3 particles with the Gaussian core exp(−2r²) in a periodic 3D cell

3 identical classical particles lie in a periodic cell of volume 3, which is a cube. They and their images interact by v(r) = exp(−2r²). Enclose e₀, the least value of the energy per particle e.

Bounds, including those on the frustration, are rounded outwards (lower ones down, upper ones up). Gaps come from the printed bounds.

The edges are 1.442, 1.442, 1.442, and the wave exp(2πik·x) with indices (n₁ n₂ n₃) has k² = q/2.08, where q = n₁² + n₂² + n₃². Take Ewald's split v = s + w with w = v and s = 0, as this Gaussian is wide, and let a hat denote the Fourier transform. Then e = b + ½ Σ s(r) + ½ Σ m ŵ(k). The first sum is over a particle's partners and images, averaged over particles, and the second over k ≠ 0, with m = |Σ exp(2πik·x)|²/9. The constant is b = [ŵ(0) − w(0)]/2 = 0.48435. Both sums are nonnegative, so e₀ ≥ 0.4843.

A Bravais lattice fits if its reciprocal basis has integer indices with determinant ±3. The best found are:
basis | q | first three r (partners) | ½ Σ m ŵ | e, at most
(1 0 1) (0 1 1) (1 1 −1) | 2, 2, 3 | 0.833 (2), 1.178 (6), 1.442 (12) | 0.0530 | 0.5374
(1 0 0) (0 1 1) (0 1 −2) | 1, 2, 5 | 0.68 (2), 1.075 (4), 1.36 (2) | 0.204 | 0.689
(1 0 0) (0 1 0) (0 0 3) | 1, 1, 9 | 0.481 (2), 0.962 (2), 1.442 (6) | 0.402 | 0.887
None of 303 numerical descents beats the first.

Following Delsarte and Yudin, move a function g(x) = Σ g_k cos(2πk·x)/3 from the first sum to the second. Both stay nonnegative if g lies below s summed over images and g_k ≥ −ŵ(k), and the bound rises by [g₀ − g(0)]/2. Linear programs find g, and Taylor bounds on boxes prove the inequality. Gaps are relative to the 0.0531 between b and the upper bound. Unused waves have g_k = 0, so their ½ Σ m ŵ is dropped, which is listed for the best trial on the same scale. The relaxed (dual) optimum can give an unused wave an impossible m ≤ −0.002, and the first with k² < 5.5 is named.
q up to | waves | lower bound | gap | dropped | violated | seconds
1 | 6 | no gain | – | 100% | – | 0.08
2 | 18 | 0.5185 | 36% | 3.2% | m(3 0 0) = −0.0029 | 0.2
5 | 56 | 0.5231 | 27% | under 0.1% | m(3 0 0) = −0.27 | 0.08
6 | 80 | 0.5231 | 27% | under 0.1% | m(3 0 0) = −0.26 | 0.08
10 | 146 | 0.5232 | 27% | under 0.1% | – | 0.2
So 0.5232 ≤ e₀ ≤ 0.5374.

Some waves of the best certificate, with m averaged over those related by symmetry (uncertified; 0 means zero within the solvers' tolerance):
indices | number | q | k | ŵ | ŵ + g_k | m, relaxed | m, trial
(1 0 0) | 6 | 1 | 0.693 | 0.184 | 0.122 | 0 | 0
(1 1 0) | 12 | 2 | 0.981 | 0.0171 | 0 | 0.33 | 0.50
(1 1 1) | 8 | 3 | 1.201 | 0.00160 | 0 | 0.67 | 0.25
(2 0 0) | 6 | 4 | 1.387 | 0.000149 | 0 | 0.78 | 0
(2 1 0) | 24 | 5 | 1.550 | 1.39×10⁻⁵ | 0 | 0.22 | 0.50
(2 1 1) | 24 | 6 | 1.698 | 1.29×10⁻⁶ | 0 | 0.11 | 0.25
(2 2 0) | 12 | 8 | 1.961 | 1.13×10⁻⁸ | 0 | 0.56 | 0.50
(2 2 1) | 24 | 9 | 2.080 | 1.05×10⁻⁹ | 0 | 0.44 | 0.25
(3 0 0) | 6 | 9 | 2.080 | 1.05×10⁻⁹ | 2.2×10⁻⁵ | 0 | 1
Over all waves, and from unrounded values, the trial's ½ Σ (ŵ + g_k) m is under 1% of the gap, and its pairs' s − g is the rest.

The infinite bcc crystal has e = 0.5079. This cell provably frustrates it, by between 0.015 and 0.030 per particle.